Four strictly correlated electrons in an exponential dot

In the continuous plane, four electrons have a density ρ ∝ exp(−2r). Pairs at distance d repel with w = 1/d − 1/√(d² + 16). V is the least mean repulsion of any plan, a joint distribution of the 4 positions with density ρ.

Bounds on V are rounded outwards (lower ones down, upper ones up), and percentages come from the printed numbers.

A first bound uses only ∫r²ρ = 4·1.5 = 6. As Σ_{i<j} d² = 4Σ|r_i|² − |Σr_i|², the mean d² of the 6 pairs is at most (2/3)·6 = 4, and since w is falling and convex in d², V is at least 6 times w at that d²: V ≥ 1.65.

Upper bounds. The mean number N(r) within r is 1, 2, … at r = 0.481, 0.839, 1.35. Cut ρ into 1600 thin annuli of equal weight, deal them into 400 equally likely configurations, optimize each one's angles and rotate it at random. Placing electrons at N(r) = t, 1 + t, 2 + t, … for 0 < t < 1 gives V ≤ 2.81021, the zigzag t, 2 − t, 2 + t, 4 − t gives 2.71023, and annealing the deal gives 2.68884 (3 s).

Lower bounds. Suppose w ≥ g = u(r) + u(r′) + Σ_{l≤L} K_l(r, r′) cos lθ at all radii and mutual angles θ, where each kernel K_l is positive semidefinite. Summed over all pairs and self-pairs, its term is a sum of squared multipole moments, which average at least those of ρ (zero for l > 0). So V ≥ 3∫ρu + ½∬ρρK₀ − ½Σ∫ρK_l(r, r). A semidefinite program finds g in 18 radial splines, and interval arithmetic checks it everywhere, lowering it slightly where needed. Gaps to the best plan are relative to its repulsion:
L | unknowns | V ≥ | gap | time | g at r = r′ = 0.84
0 | 171 | 2.23388 | 17% | 3 s | 0.365
1 | 342 | 2.68479 | 0.15% | 5 s | 0.576 + 0.251 cos θ
2 | 513 | 2.68850 | 0.013% | 7 s | 0.606 + 0.289 cos θ + 0.022 cos 2θ
3 | 684 | no gain | 0.013% | 7 s | 0.603 + 0.286 cos θ + 0.020 cos 2θ
Terms of g under 0.0005 in size are left out.

So 2.68850 ≤ V ≤ 2.68884. What follows is uncertified.

The bound's derivative approximates the Kantorovich potential v = δV/δρ; a trap −v would balance the repulsion. The last three columns are averages over the best plan, for an electron at r and for the count within r:
r | N(r) | ρ | v − v(2.4) | outward force | distance to nearest neighbour | count's variance
0.18 | 0.20 | 1.8 | 2.25 | 0.88 | 0.95 | 0.16
0.34 | 0.60 | 1.3 | 2.07 | 1.4 | 0.92 | 0.24
0.48 | 1.00 | 0.98 | 1.86 | 1.6 | 0.90 | 0.19
0.62 | 1.41 | 0.74 | 1.63 | 1.6 | 0.92 | 0.24
0.76 | 1.80 | 0.56 | 1.41 | 1.5 | 0.98 | 0.28
0.92 | 2.20 | 0.40 | 1.17 | 1.4 | 1.1 | 0.30
1.1 | 2.58 | 0.28 | 0.938 | 1.2 | 1.2 | 0.25
1.3 | 2.93 | 0.19 | 0.716 | 1.0 | 1.3 | 0.17
1.7 | 3.41 | 0.085 | 0.374 | 0.71 | 1.6 | 0.24
2.4 | 3.81 | 0.021 | 0 | 0.39 | 2.1 | 0.15

How closely the rounded series for g follow w at r = r′ = 0.84:
θ | w | L = 1 | L = 2 | L = 3
15° | 4.311 | 0.818 | 0.904 | 0.897
30° | 2.051 | 0.793 | 0.867 | 0.861
45° | 1.309 | 0.753 | 0.810 | 0.805
60° | 0.946 | 0.702 | 0.740 | 0.736
75° | 0.736 | 0.641 | 0.662 | 0.660
90° | 0.602 | 0.576 | 0.584 | 0.583
105° | 0.513 | 0.511 | 0.512 | 0.512
120° | 0.452 | 0.451 | 0.451 | 0.450
150° | 0.385 | 0.359 | 0.367 | 0.365
180° | 0.365 | 0.325 | 0.339 | 0.337

Each program's dual is a relaxed pair distribution. In any plan 4 + 2⟨Σ_{i<j} cos lθ⟩ is a mean square, but these distributions need to keep it nonnegative only for l ≤ L:
l | L = 1 | L = 2 | L = 3 | plan
1 | 0.5 | 0.5 | 0.5 | 0.5
2 | −1.7 | 0.5 | 0.6 | 0.6
3 | 9 | 6 | 7 | 6
4 | 5 | 5 | 4 | 4
5 | −0.3 | 0.4 | 1.0 | 1.2
6 | 8 | 8 | 6 | 4

Some of the plan's configurations, as radii and angles from the outermost, with their repulsion before rounding:
1.5 at 0°, 1.1 at 128°, 0.90 at 242°, 0.12 at 29°: repulsion 2.76
1.9 at 0°, 0.96 at 134°, 0.78 at 245°, 0.22 at 23°: repulsion 2.72
2.0 at 0°, 0.99 at 149°, 0.65 at 258°, 0.31 at 43°: repulsion 2.69
1.8 at 0°, 1.2 at 169°, 0.51 at 270°, 0.38 at 74°: repulsion 2.72
1.6 at 0°, 1.4 at 178°, 0.45 at 271°, 0.42 at 86°: repulsion 2.73